Bazley's bounds for two anyons with statistics parameter 1/5 in a trap, with inverse-quartic repulsion

Two anyons in a plane gain the phase exp(iπα), α = 1/5, on exchange, and their wavefunction vanishes at contact. They have H = ½(p₁² + p₂² + r₁² + r₂²) + V in oscillator units, with V = 30/r⁴ at distance r. E is the second level with relative angular momentum −2 + α and an unexcited centre of mass.

Bounds are rounded outwards (lower ones down, upper ones up). Gaps and other percentages come from the printed numbers.

Write the state as f(r) times the free r^(9/5) exp(−r²/4). On f, H = 19/5 + K + V, and means ⟨…⟩ have the weight r^(23/5) exp(−r²/2). Here Krᵏ = k rᵏ − k(k + 18/5) rᵏ⁻², so Kr² = −56/5 + 2r². ⟨Krᵏ⟩ = 0 gives ⟨r⁻⁴⟩ = 25/144, ⟨r⁻²⟩ = 5/18, ⟨r²⟩ = 28/5, ⟨r⁴⟩ = 1064/25, ⟨r⁶⟩ = 51072/125 and ⟨r⁸⟩ = 2962176/625.

K has eigenfunctions f₀ = 1 and f₁ = 1 − (5/28)r², at 0 and 2, and ⟨f₁²⟩ = ⟨1 − (5/14)r² + (25/784)r⁴⟩ = 1 − 2 + 19/14 = 5/14. If P projects on the first n, Schwarz's inequality gives Bazley's V ≥ P(PV⁻¹P)⁻¹P. K plus this smaller operator is an n × n matrix with all other levels untouched, so its levels are lower bounds. V⁻¹ = r⁴/30 needs
⟨f₀|r⁴|f₀⟩ = ⟨r⁴⟩ = 1064/25
⟨f₀|r⁴|f₁⟩ = ⟨r⁴ − (5/28)r⁶⟩ = 1064/25 − 1824/25 = −152/5
⟨f₁|r⁴|f₁⟩ = ⟨r⁴ − (5/14)r⁶ + (25/784)r⁸⟩ = 1064/25 − 3648/25 + 26448/175 = 1672/35.
Normalized, V⁻¹ ≈ [[1.419, −1.696], [−1.696, 4.459]], which is inverted before rounding.
For n = 2, inverting and adding K gives [[1.2923, 0.4915], [0.4915, 2.4112]], with second eigenvalue 1.85175 + √(0.55945² + 0.4915²) ≈ 2.596 < 4, so E − 19/5 ≥ 2.596.

From above, ⟨1/r⁴ − (5/28)/r²⟩ = 25/144 − 25/504 = 125/1008 and ⟨1/r⁴ − (5/14)/r² + 25/784⟩ = 25/144 − 25/252 + 25/784 = 125/1176 give the Ritz matrix [[5.208, 6.225], [6.225, 10.929]], with second eigenvalue 8.0685 + √(2.8605² + 6.225²) ≈ 14.919. Here are the bounds on E − 19/5, with gaps relative to V's shift of this level, about 1.43.
n | lower | upper | gap
2 | 2.596 | 14.920 | 862%
3 | 3.275 | 3.470 | 14%
4 | 3.409 | 3.470 | 4.3%
8 | 3.427 | 3.443 | 1.1%
16 | 3.4327 | 3.4340 | 0.091%
32 | 3.433778 | 3.433812 | 0.0024%
The last step divides the gap by 0.091/0.0024 ≈ 38, and 22% of the rest is the lower bound's, measured from the middle of the final enclosure. Inner projections and Rayleigh–Ritz on 24 powers of r, odd ones included (0.25 s), give 3.433785289 ≤ E − 19/5 ≤ 3.433785369. Altogether 7.233785289 ≤ E ≤ 7.233785369.